Density-matrix conditions for a seven-site cluster with 11 bonds in the attractive Hubbard model

The seven sites have one orbital each, and the 11 bonds are 1–2–…–7, 1–5, 1–7, 2–5, 3–7 and 4–7. The Hamiltonian is H = −t Σ hᵢⱼ + U Σ nᵢ↑nᵢ↓, where hᵢⱼ = Σσ (c†ᵢσ cⱼσ + h.c.) hops along a bond. Here t = 1 and U = −4, so energies are in units of t.

We bound E₀, the lowest energy of this finite lattice model with six electrons and any spin, by minimizing ⟨H⟩ under conditions that every two-electron density matrix obeys. The dual solutions are verified in interval arithmetic.

Bounds are rounded outwards (lower ones down, upper ones up). Gaps, gains and their percentages come from the printed numbers.

The one-electron levels are −3.227, −1, −0.629, 0, 0.401, 2 and 2.455, so six free electrons close a shell below a gap of 0.629. The best determinant found gives E₀ ≤ −15.980 and a Lanczos vector of spin 0 over 1225 determinants gives E₀ ≤ −17.030, a correlation energy of 1.050.

Averaged over spin rotations and the symmetry (1↔4, 2↔3, 5↔7), the one- and two-electron density matrices have 353 distinct entries, which fix ⟨H⟩ and are tied by ⟨Σnᵢ⟩ = 6 and ⟨c†c(Σnᵢ − 6)⟩ = 0. Condition D asks for ⟨A†A⟩ ≥ 0 for every combination A of products cc, which gives blocks of 28 singlet and 21 triplet pairs. Alone, it lets all 15 electron pairs take the ground state of two electrons with the one-body terms divided by 5. That energy is at least −4.1405 for a singlet and −0.8455 for a triplet, so E₀ ≥ 15×(−4.1405) = −62.1075.

Q does the same for c†c†, and G for c†c less a constant, with 49 charge and 49 spin operators. T1 and T2 ask for ⟨A†A + AA†⟩ ≥ 0 with A made of ccc or of c†cc, in which three-electron terms cancel; T2 has 343 spin-½ and 147 spin-3/2 operators. Symmetry splits the blocks further.

conditions | largest block | seconds | E₀ ≥ | gap/correlation energy
DQ | 16 | 0.1 | −61.228 | 4209%
DG | 25 | 0.2 | −17.320 | 28%
DQG | 25 | 0.3 | −17.301 | 26%
DQG + T1 | 56 | 0.6 | −17.229 | 19%
DQG + T2 terms within a bond | 37 | 0.3 | −17.301 | 26%
DQG + T2 terms on any two sites | 67 | 0.5 | −17.241 | 20%
DQG + T1 + T2 | 172 | 4.9 | −17.101 | 6.8%

The optima found violate the missing conditions by these lowest eigenvalues, for A with a unit vector of coefficients over distinct products of spin orbitals.

optimum | Q (singlet, triplet) | G (charge, spin) | T1 (spin ½, 3/2) | T2 (spin ½, 3/2)
D | −0.64, −0.61 | −3.1, −3.8 | −1.1, −1.0 | −3.8, −3.8
DQ | imposed | −2.0, −2.0 | −0.49, −0.49 | −2.0, −2.0
DG | −0.047, ≥ 0 | imposed | −0.065, −0.016 | −0.074, −0.036
DQG | imposed | imposed | −0.038, −0.015 | −0.052, −0.031
DQG + T1 | imposed | imposed | imposed | −0.026, −0.019

A most violated T2 operator at the DQG optimum has 0.3%, 48.9% and 50.8% of its weight on one, two and three sites. Of the 0.200 that T1 and T2 gain together, T1 alone brings 36% and T2 within bonds 0%. Taking one block out of DQG lowers its unrounded bound by 43.653 for G's spin block, 0.062 for G's charge block, 0.051 for D's singlets, 0.019 for Q's singlets and 0.006 for D's triplets, and by under 0.001 for Q's triplets. Some of the uncertified optimal moments compare with the symmetry-averaged trial state's as follows.

moment | DQ | DQG | all five | trial state
⟨n₁⟩ | 0.871 | 0.628 | 0.649 | 0.633
⟨n₂⟩ | 0.849 | 0.980 | 0.958 | 0.955
⟨n₅⟩ | 0.823 | 0.877 | 0.837 | 0.808
⟨n₆⟩ | 0.914 | 1.028 | 1.113 | 1.206
⟨n₁↑n₁↓⟩ | 2.158 | 0.230 | 0.233 | 0.223
⟨n₂↑n₂↓⟩ | 2.103 | 0.391 | 0.371 | 0.366
⟨n₅↑n₅↓⟩ | 2.033 | 0.336 | 0.305 | 0.287
⟨n₆↑n₆↓⟩ | 2.270 | 0.439 | 0.478 | 0.521
⟨h₁₂⟩ | 0.149 | 0.920 | 0.958 | 0.990
⟨h₁₅⟩ | 0.137 | 0.853 | 0.852 | 0.865
⟨h₁₇⟩ | 0.190 | 0.267 | 0.261 | 0.223
⟨h₂₃⟩ | 0.188 | 0.595 | 0.565 | 0.523
⟨h₂₅⟩ | 0.157 | 0.829 | 0.827 | 0.841
⟨S₁·S₂⟩ | −0.006 | −0.053 | −0.061 | −0.066
⟨S₁·S₅⟩ | −0.005 | −0.045 | −0.050 | −0.054
⟨S₁·S₇⟩ | −0.011 | −0.006 | −0.008 | −0.007
⟨S₂·S₃⟩ | −0.011 | −0.026 | −0.027 | −0.026
natural occupation 2 | 0.983 | 1.602 | 1.579 | 1.590
natural occupation 3 | 0.983 | 1.507 | 1.519 | 1.577
natural occupation 4 | 0.911 | 0.445 | 0.433 | 0.377
natural occupation 5 | 0.880 | 0.343 | 0.371 | 0.361

As U varies, the first three rungs give these lower bounds.

U | best determinant | trial spin | E₀ ≤ | DQ | DG | DQG | last gap/correlation energy
−4 | −15.980 | 0 | −17.030 | −61.228 | −17.320 | −17.301 | 26%
1 | −8.379 | 0 | −8.491 | −8.730 | −8.524 | −8.516 | 22%
2 | −7.067 | 0 | −7.507 | −8.165 | −7.666 | −7.637 | 30%
4 | −5.343 | 0 | −6.154 | −7.592 | −6.740 | −6.696 | 67%
8 | −3.750 | 0 | −4.842 | −7.134 | −6.008 | −5.933 | 100%
16 | −3.027 | 1 | −3.941 | −6.807 | −5.551 | −5.424 | 162%